The order of the low levels of HeH₅⁵⁺ (pentagonal pyramid, R = 2 bohr)

Two electrons move in the continuum around fixed nuclei: He is the apex of a pentagonal pyramid with every edge R, and H(1), H(2), H(3), H(4) and H(5) go round its base, where R = 2. In atomic units Ĥ = h₁ + h₂ + 1/r₁₂, with h = −∇²/2 − 2/r_He − 1/r_H(1) − 1/r_H(2) − 1/r_H(3) − 1/r_H(4) − 1/r_H(5). Energies omit the nuclear repulsion, 5·1/2 + 5·2/2 + 5·1/3.236 ≈ 9.045. The point group is C5v, with He at (0, 0, 0.75) and H(1) at (1.70, 0, −0.30) and the others placed by symmetry. Levels are numbered 1¹A₁, 2¹A₁, … in each sector. How much of their order can be proved?

Bounds are rounded outwards (lower ones down, upper ones up). Gaps come from the printed numbers.

The states of h below −1.18 are counted by the eigenvalues above 1 of its Birman–Schwinger kernel. Expanding that in 1710 Sturmians, with a bound on the rest, shows that eigenvalue number 27 is at most 0.983, so there are only 26: 8×a₁ + 5×e₁ + 4×e₂. Gaussian orbitals |i⟩ approximate those, and 3×a₁ + 2×e₁ + 2×e₂ more allow for correlation. Bounds on their residuals prove h ≥ Σ eᵢ|i⟩⟨i| − 1.18(1 − P), where P projects on all 37. These are the main ones used below, with their radius about the centre of charge, their mean inverse distance from each kind of centre (which shows where they sit) and their e:

orbital | √⟨r²⟩ | ⟨1/r_He⟩ | ⟨1/r_H(1)⟩ | e
1a₁ | 1.07 | 1.91 | 0.52 | −4.557
2a₁ | 1.66 | 0.88 | 0.59 | −3.216
1e₁ | 1.76 | 0.62 | 0.60 | −3.141
1e₂ | 2.12 | 0.49 | 0.60 | −2.427
3a₁ | 2.1 | 0.65 | 0.46 | −2.403
2e₁ | 2.2 | 0.60 | 0.45 | −2.079
4a₁ | 2.4 | 0.52 | 0.42 | −1.993

Without repulsion a configuration has its bare energy, the sum of its e. A state with an electron outside P is only known to lie above −4.557 − 1.18 = −5.737, a ceiling on every bound from these orbitals. Bazley's projection restores part of the repulsion: by Cauchy–Schwarz, 1/r₁₂ is at least the operator that is (Q r₁₂ Q)⁻¹ on a set Q of configurations and 0 elsewhere, so that replacement lowers every level. Here Q holds all 1369 products, and the true Ĥ in the same space gives upper bounds (33 s). Each gap is relative to the level's distance below the one-electron ion at −4.555.

level | leading configuration (uncertified) | its bare energy | lower | upper | gap
1¹A₁ | (1a₁)² 91% | −4.557 − 4.557 = −9.114 | −8.132 | −8.068 | 1.8%
1³A₁ | 1a₁ 2a₁ 98% | −4.557 − 3.216 = −7.773 | −7.240 | −7.228 | 0.45%
1³E₁ | 1a₁ 1e₁ 98% | −4.557 − 3.141 = −7.698 | −7.174 | −7.162 | 0.46%
1¹E₁ | 1a₁ 1e₁ 96% | −4.557 − 3.141 = −7.698 | −7.098 | −7.074 | 0.95%
2¹A₁ | 1a₁ 2a₁ 87% | −4.557 − 3.216 = −7.773 | −7.048 | −6.982 | 2.7%
1³E₂ | 1a₁ 1e₂ 99% | −4.557 − 2.427 = −6.984 | −6.521 | −6.507 | 0.72%
1¹E₂ | 1a₁ 1e₂ 97% | −4.557 − 2.427 = −6.984 | −6.517 | −6.500 | 0.87%
2³A₁ | 1a₁ 3a₁ 97% | −4.557 − 2.403 = −6.960 | −6.455 | −6.443 | 0.64%
3¹A₁ | 1a₁ 3a₁ 89% | −4.557 − 2.403 = −6.960 | −6.398 | −6.372 | 1.4%
2³E₁ | 1a₁ 2e₁ 95% | −4.557 − 2.079 = −6.636 | −6.159 | −6.141 | 1.1%
2¹E₁ | 1a₁ 2e₁ 87% | −4.557 − 2.079 = −6.636 | −6.129 | −6.102 | 1.7%
3³A₁ | 1a₁ 4a₁ 93% | −4.557 − 1.993 = −6.550 | −6.122 | −6.109 | 0.84%
4¹A₁ | 1a₁ 4a₁ 78% | −4.557 − 1.993 = −6.550 | −6.103 | −6.083 | 1.3%

The same calculation puts every other level at −5.949 or above, so exactly 4·1 + 3·2 + 3·3 + 3·6 = 37 states lie lower, counting each level's spin and spatial degeneracy. The proved order is 1¹A₁ < 1³A₁ < 1³E₁ < 1¹E₁ < 2¹A₁ < {1³E₂, 1¹E₂} < 2³A₁ < 3¹A₁ < 2³E₁ < {2¹E₁, 3³A₁, 4¹A₁}, with chains of overlapping enclosures in braces. Within braces, 3³A₁ lies below 4¹A₁. Repulsion puts 1¹E₁ below 2¹A₁, although 1a₁ 1e₁ starts 0.075 above 1a₁ 2a₁.

Separate Temple–Lehmann bounds with correlated Gaussians narrow 1¹A₁ to [−8.0749635, −8.0749260], 1³A₁ to [−7.229876, −7.229732] and 1³E₁ to [−7.164192, −7.163993].

Where one configuration makes up at least half of both a triplet and a singlet of the same symmetry, the best of these enclosures test Hund's rule. The means are those of the pure configuration in each spin:

configuration | levels | ⟨r₁₂⟩ | ⟨1/r₁₂⟩ | singlet − triplet | lower level
1a₁ 2a₁ | 1³A₁, 2¹A₁ | 2.02, 1.77 | 0.561, 0.815 | [0.181732, 0.247876] | triplet
1a₁ 1e₁ | 1³E₁, 1¹E₁ | 2.06, 1.83 | 0.554, 0.678 | [0.065993, 0.090192] | triplet
1a₁ 1e₂ | 1³E₂, 1¹E₂ | 2.30, 2.28 | 0.487, 0.511 | [−0.010, 0.021] | undecided
1a₁ 3a₁ | 2³A₁, 3¹A₁ | 2.15, 2.04 | 0.542, 0.658 | [0.045, 0.083] | triplet
1a₁ 2e₁ | 2³E₁, 2¹E₁ | 2.29, 2.22 | 0.522, 0.600 | [0.012, 0.057] | triplet
1a₁ 4a₁ | 3³A₁, 4¹A₁ | 2.56, 2.52 | 0.467, 0.521 | [0.006, 0.039] | triplet